Nine impenetrable particles of unequal masses

Point particles of masses 1, 2, 4, 4, 3, 1, 1, 4 and 1 keep that order in a hard box of length 1. H = −Σ(1/mᵢ)∂ᵢ², and ψ vanishes at every contact, so this is a billiard in a 9-simplex. Bound its ground energy E, in units of π².

Bounds are rounded outwards (lower ones down, upper ones up). Percentages come from the printed bounds.

Equal masses m are free fermions with E = 285/m, and adding mass lowers E, so 285/4 ≤ E ≤ 285.

Let s₀, …, s₉ be the gaps. Their product φ is positive, and its local energy Hφ/φ, whose minimum is a lower bound (Barta), is 2/(s₀s₁) + 1/(s₁s₂) + 1/(2s₂s₃) + 1/(2s₃s₄) + 2/(3s₄s₅) + 2/(s₅s₆) + 2/(s₆s₇) + 1/(2s₇s₈) + 2/(s₈s₉). Apply AM–GM with the weights (7, 4, 3, 3, 3, 6, 6, 2, 8)/42. The resulting monomial is least at s = (7, 11, 7, 6, 6, 9, 12, 8, 10, 8)/84, so π²E ≥ 8×42³/(6²⁴·7²¹·8³⁰·9¹²·10¹⁰·11¹¹·12¹⁸)^(1/42), or E ≥ 104.7.

Dropping the kinetic energy of every (k + 1)-th particle turns it into a wall that may stand anywhere. A block between walls costs e/length², and by Hölder the blocks together cost at least (Σ∛e)³. Unequal blocks are triangles and tetrahedra, certified by finite elements. Their e and all cube roots are rounded down.

k | frozen particles | blocks' masses and e | cost
1 | 1, 3, 5, 7, 9 | (2) 1/2; (4) 1/4; (1) 1; (4) 1/4 | (0.793 + 0.629 + 1 + 0.629)³ ≥ 28.40
1 | 2, 4, 6, 8 | (1) 1; (4) 1/4; (3) 1/3; (1) 1; (1) 1 | (1 + 0.629 + 0.693 + 1 + 1)³ ≥ 80.73
2 | 1, 4, 7 | (2, 4) 1.821; (3, 1) 3.111; (4, 1) 2.812 | (1.221 + 1.459 + 1.411)³ ≥ 68.46
2 | 2, 5, 8 | (1) 1; (4, 4) 5/4; (1, 1) 5; (1) 1 | (1 + 1.077 + 1.709 + 1)³ ≥ 109.6
2 | 3, 6, 9 | (1, 2) 3.643; (4, 3) 1.450; (1, 4) 2.812 | (1.538 + 1.131 + 1.411)³ ≥ 67.91
3 | 1, 5, 9 | (2, 4, 4) 4.581; (1, 1, 4) 9.474 | (1.660 + 2.115)³ ≥ 53.79
3 | 2, 6 | (1) 1; (4, 4, 3) 3.888; (1, 4, 1) 10.34 | (1 + 1.572 + 2.178)³ ≥ 107.1
3 | 3, 7 | (1, 2) 3.643; (4, 3, 1) 6.752; (4, 1) 2.812 | (1.538 + 1.890 + 1.411)³ ≥ 113.3
3 | 4, 8 | (1, 2, 4) 7.518; (3, 1, 1) 10.12; (1) 1 | (1.958 + 2.163 + 1)³ ≥ 134.2

Each particle moves in k of its k + 1 rows, so E ≥ 28.40 + 80.73 ≥ 109.1, E ≥ (68.46 + 109.6 + 67.91)/2 ≥ 122.9 and E ≥ (53.79 + 107.1 + 113.3 + 134.2)/3 ≥ 136.1. From above, try Πsᵃ, with a power a for each gap.

gap | adjacent Σ1/m | a | Σ(1/m)/(2a − 1) | mean s
s₀ | 1 | 3/2 | 1/2 | 4/39.5 = 0.101
s₁ | 1 + 1/2 = 3/2 | 7/4 | 3/5 | 4.5/39.5 = 0.114
s₂ | 1/2 + 1/4 = 3/4 | 5/4 | 1/2 | 3.5/39.5 = 0.089
s₃ | 1/4 + 1/4 = 1/2 | 5/4 | 1/3 | 3.5/39.5 = 0.089
s₄ | 1/4 + 1/3 = 7/12 | 5/4 | 7/18 | 3.5/39.5 = 0.089
s₅ | 1/3 + 1 = 4/3 | 3/2 | 2/3 | 4/39.5 = 0.101
s₆ | 1 + 1 = 2 | 7/4 | 4/5 | 4.5/39.5 = 0.114
s₇ | 1 + 1/4 = 5/4 | 3/2 | 5/8 | 4/39.5 = 0.101
s₈ | 1/4 + 1 = 5/4 | 3/2 | 5/8 | 4/39.5 = 0.101
s₉ | 1 | 3/2 | 1/2 | 4/39.5 = 0.101

With Σ(2a + 1) = 39.5 and the fourth column's sum, Dirichlet's integral gives π²E ≤ 38.5×37.5×(997/180)/4. A polynomial factor improves on it:

degree | terms | E ≤ | excess over 136.1 | time
0 | 1 | 202.6 | 49% | 7 ms
1 | 10 | 199.5 | 47% | 8 ms
2 | 55 | 184.2 | 35% | 10 ms
3 | 220 | 179.7 | 32% | 0.1 s

So 136.1 ≤ E ≤ 179.7, where the lower bound is that of k = 3. The last trial state has the mean gaps (0.096, 0.112, 0.088, 0.079, 0.083, 0.109, 0.125, 0.107, 0.104, 0.097).